Replacing the long-range repulsion in a C₉H₉ radical with one square by a short-range lower bound

The molecule is C₉H₉, with the SMILES [CH2]C(=C)C=C1C=CC1=C. Its nine carbons, numbered in that order, have one π orbital each, and the nine bonds are 1–2–3, 4–5–6–7–8–9, 2–4 and 5–8. The Hamiltonian is H = −t Σ hᵢⱼ + U Σ nᵢ↑nᵢ↓ + Σ Vᵢⱼ(nᵢ − 1)(nⱼ − 1), where hᵢⱼ = Σσ (c†ᵢσ cⱼσ + h.c.) hops along a bond. Here t = 2.4 eV and U = 11.26 eV. The geometry is idealized as flat, with bonds of 1.4 Å, regular rings, radial bonds from the rings and 120° angles in the chains; 1–2–4–5 and 2–4–5–8 are trans. The last sum has each pair of atoms once. At r Å apart, Vᵢⱼ is Ohno's form U/√(1 + (Ur/14.4)²) rounded to 0.01 eV, which at the shortest distances gives 7.59 eV at 1.40 Å, 6.11 eV at 1.98 Å and 5.25 eV at 2.425 Å.

E₀ is the lowest energy of this finite Pariser–Parr–Pople model with nine π electrons. How much of the repulsion can a short-range model keep, while staying below it as an operator?

Bounds are rounded outwards (lower ones down, upper ones up), and the uniform repulsion W is rounded down. Errors come from the printed numbers.

Up to one-body terms the repulsion is ½Σᵢⱼ Vᵢⱼnᵢnⱼ, with Vᵢᵢ = U. Some of its rows are:
atom 1: 11.26, 7.59, 5.25, 5.25, 3.67, 3.08, 2.50, 2.79, 2.44
atom 2: 7.59, 11.26, 7.59, 7.59, 5.25, 4.30, 3.24, 3.60, 2.93
atom 3: 5.25, 7.59, 11.26, 5.25, 4.68, 4.70, 3.31, 3.30, 2.61
atom 4: 5.25, 7.59, 5.25, 11.26, 7.59, 4.99, 3.98, 4.99, 3.98
atom 5: 3.67, 5.25, 4.68, 7.59, 11.26, 7.59, 6.11, 7.59, 4.99
atom 6: 3.08, 4.30, 4.70, 4.99, 7.59, 11.26, 7.59, 6.11, 3.98
atom 7: 2.50, 3.24, 3.31, 3.98, 6.11, 7.59, 11.26, 7.59, 4.99
atom 8: 2.79, 3.60, 3.30, 4.99, 7.59, 6.11, 7.59, 11.26, 7.59

Put xᵢ = nᵢ − 1, so that Σxᵢ = 0; all eigenvalues below are on such neutral vectors. If V − W is positive semidefinite on them, dropping ½x·(V − W)x can only lower the energy. This is Onsager's argument, and it leaves the repulsion W and a one-body potential. The simpler model's ground state, tried in the full H, also gives an upper bound. A uniform on-site W can be as large as V's least eigenvalue, 1.761 eV, whose charge pattern is (0.05, −0.24, 0.07, 0.35, −0.57, 0.32, −0.30, 0.50, −0.19). With W = 1.76 eV, the dropped term's mean in H's numerical ground state is spread over V's eigenvectors as follows.

eigenvalue v | ⟨x²⟩ along it | ½(v − 1.76)⟨x²⟩
1.761 | 0.6751 | 0.0003
2.315 | 0.5484 | 0.152
3.368 | 0.4916 | 0.395
3.729 | 0.5086 | 0.501
5.812 | 0.2525 | 0.512
7.082 | 0.1849 | 0.492
8.673 | 0.1897 | 0.656
17.211 | 0.0635 | 0.491

A small semidefinite program then chooses, for each of three ranges, a W that is positive semidefinite on neutral vectors and makes that mean nearly least, and V − W ⪰ 0 is checked exactly after rounding. The table has each entry where some W isn't 0.

atom or pair | V | W on-site | W up to one bond | W up to two bonds
1 | 11.26 | 5.80 | 5.32 | 9.81
2 | 11.26 | 0.25 | 5.02 | 8.14
3 | 11.26 | 5.34 | 5.05 | 7.06
4 | 11.26 | 2.99 | 3.84 | 6.90
5 | 11.26 | 1.04 | 3.14 | 4.98
6 | 11.26 | 2.15 | 4.70 | 5.75
7 | 11.26 | 3.25 | 4.43 | 7.57
8 | 11.26 | 0.06 | 2.78 | 6.27
9 | 11.26 | 5.24 | 6.65 | 7.31
1–2 | 7.59 | 0 | 1.85 | 5.63
2–3 | 7.59 | 0 | 1.91 | 4.16
2–4 | 7.59 | 0 | 1.31 | 4.00
4–5 | 7.59 | 0 | 0.77 | 2.29
5–6 | 7.59 | 0 | 0.91 | 1.85
5–8 | 7.59 | 0 | 0.59 | 2.13
6–7 | 7.59 | 0 | 1.69 | 3.23
7–8 | 7.59 | 0 | 0.26 | 3.47
8–9 | 7.59 | 0 | 1.39 | 3.22
1–3 | 5.25 | 0 | 0 | 3.17
1–4 | 5.25 | 0 | 0 | 2.53
2–5 | 5.25 | 0 | 0 | 0.64
3–4 | 5.25 | 0 | 0 | 1.66
4–6 | 4.99 | 0 | 0 | 0.28
4–8 | 4.99 | 0 | 0 | 0.43
5–7 | 6.11 | 0 | 0 | 1.18
5–9 | 4.99 | 0 | 0 | 0.13
6–8 | 6.11 | 0 | 0 | 1.44
7–9 | 4.99 | 0 | 0 | 1.36

Each interacting model's energy is certified by Barta's inequality in Lieb's cone of spin-reflection-positive states, in about 0.05 s. The best determinant found gives −16.551 eV, which is 1.246 eV above the last row's upper bound. Errors are measured from that bound, as shares of this correlation energy.

W | largest eigenvalue of V − W | dropped term's mean in H's state | Σ⟨nᵢ↑nᵢ↓⟩ in the simpler model | E₀ ≥ | E₀ ≤ | lower bound's error
none (Hartree) | 17.21 | 5.763 | 2.12 | −25.121 | −15.900 | 588%
uniform on-site | 15.45 | 3.199 | 1.84 | −21.635 | −16.962 | 308%
on-site | 14.56 | 2.073 | 1.65 | −20.217 | −17.351 | 194%
up to one bond | 10.36 | 1.071 | 1.58 | −18.979 | −17.666 | 95%
up to two bonds | 2.25 | 0.284 | 1.49 | −18.093 | −17.786 | 24%
all of V | 0.00 | 0.000 | 1.46 | −17.798 | −17.797 | –

Cutting V off in the fluctuations x, while keeping the one-body potential, isn't safe. Taking U alone or U and the bonds' Vᵢⱼ as W leaves least eigenvalues of −9.50 and −10.18 eV in V − W, and gives energies of about −10.402 and −23.953 eV, the first of which is above E₀.